Closed-form bounds for a C₂₀H₁₄ hydrocarbon with four hexagons in the Hubbard model

The molecule is C₂₀H₁₄, with the SMILES C=C1C=CC2=C3C=CC4=CC(=C)C=CC4=C3C=CC2=C1. Its 20 carbons, numbered in that order, have one π orbital each, and the 23 bonds are 1–2–…–12, 13–14–…–20, 2–20, 5–19, 6–16, 9–15 and 11–13. The Hamiltonian is H = −t Σ hᵢⱼ + U Σ nᵢ↑nᵢ↓, where hᵢⱼ = Σσ (c†ᵢσ cⱼσ + h.c.) hops along a bond. Here t = 1 and U = 12, so energies are in units of t.

We bracket E₀, the lowest energy of this finite lattice model with 20 π electrons, from the bond graph and its spectrum. Working figures are rounded, while bounds come from interval arithmetic.

Bounds are rounded outwards (lower ones down, upper ones up), and working figures to the nearest. Gaps and percentages come from the printed bounds, and a percentage after “at least” is rounded down.

The graph is bipartite, with the 10 atoms 1, 3, 5, 7, 9, 11, 14, 16, 18 and 20 on one sublattice and 10 on the other, so by Lieb's theorem the ground state has spin 0. Its adjacency matrix A has no zero eigenvalues, and the eigenvalues are ±x, where y = x² solves y¹⁰ − 23y⁹ + 219y⁸ − … + 1 = 0. So x = 2.5108, 2.2251, 1.8610, 1.5592, 1.4453, 1.2859, 1, 0.9006, 0.5407 and 0.0682. Dropping the repulsion gives E₀ ≥ −2Σx ≥ −26.794.

At half filling the repulsion equals 6Σ(nᵢ − 1)². Give each atom all of its repulsion and half of each hop. Its d neighbours act as one orbital with hopping √d/2, so that star's lowest energy is 3 − √(9 + d). With two of degree 1, 10 of degree 2 and eight of degree 3, E₀ ≥ −2×0.1623 − 10×0.3167 − 8×0.4642 = −7.2052.

Langer and Mattis's bound splits H − 60 by spin, into two copies of Tσ + 3Σsᵢ(nᵢσ − ½), where Tσ is one spin's hopping and sᵢ = 2nᵢ,−σ − 1 = ±1 is conserved. With s the diagonal matrix of those signs, each is at least −½tr√(A² + 9 − 3(As + sA)). Changing sign on one sublattice reverses only the last term, so by concavity it can be dropped:
E₀ ≥ 60 − tr√(A² + 9) ≈ 60 − 2(3.9120 + 3.7351 + 3.5303 + 3.3810 + 3.3300 + 3.2640 + 3.1623 + 3.1323 + 3.0483 + 3.0008) = −6.9922, and the certified bound is E₀ ≥ −6.993.

For upper bounds, let the two spins fill the negative levels of −A with opposite staggered potentials ±Δ. At Δ = 5.8, with ω = √(x² + Δ²), each eigenvalue ±x contributes −x²/ω to the hopping energy and Δ/ω to the total staggered moment.

x | eigenvalues | ω | x²/ω | Δ/ω
2.5108 | 2 | 6.3201 | 0.9975 | 0.9177
2.2251 | 2 | 6.2122 | 0.7970 | 0.9336
1.8610 | 2 | 6.0912 | 0.5686 | 0.9522
1.5592 | 2 | 6.0059 | 0.4048 | 0.9657
1.4453 | 2 | 5.9774 | 0.3495 | 0.9703
1.2859 | 2 | 5.9408 | 0.2783 | 0.9763
1.0000 | 2 | 5.8856 | 0.1699 | 0.9855
0.9006 | 2 | 5.8695 | 0.1382 | 0.9882
0.5407 | 2 | 5.8251 | 0.0502 | 0.9957
0.0682 | 2 | 5.8004 | 0.0008 | 0.9999

The hopping energy is −7.5096, and the moment per atom is m = 0.96851. Each atom's double occupancy is (1 − mᵢ²)/4, and uneven moments only lower the total, so this spin-density wave's repulsion is at most 60(1 − m²) ≈ 3.7193, and E₀ ≤ −3.790. A self-consistent unrestricted determinant reaches −3.794, with |n↑ − n↓| = 0.99 (1, 12), 0.97 (3, 4, 7, 8, 10, 13, 14, 17, 18, 20) and 0.96 (2, 5, 6, 9, 11, 15, 16, 19) on the atoms in brackets.

A product of singlets puts the six-electron ground state on the hexagons {2, 3, 4, 5, 19, 20} and {6, 7, 8, 9, 15, 16} (at most −1.3998 each) and the two-electron one on 11–12, 13–14 and 17–18 (6 − √40 = −0.3246 each), and leaves one electron on each of atoms 1 and 10. The other eight bonds average to zero, so E₀ ≤ −3.773.

With the unrestricted determinant, −6.993 ≤ E₀ ≤ −3.794, a gap of 84% of that state's binding energy from separate atoms. A matrix-product state of bond dimension 200 reaches −4.903, so at least 34% of that gap is on the upper side. Redoing the closed-form constructions at other U, with Δ retuned (to 0, the free determinant, for U ≤ 0.5), gives:

U | E₀ ≥ | ≤ spin-density wave | ≤ product of singlets | gap to the best of these
0.5 | −24.558 | −24.293 | −19.847 | 1.1%
1 | −22.633 | −21.794 | −17.886 | 3.8%
2 | −19.407 | −17.025 | −14.527 | 14%
4 | −14.786 | −10.488 | −9.822 | 41%
8 | −9.635 | −5.607 | −5.512 | 72%
16 | −5.440 | −2.856 | −2.859 | 90%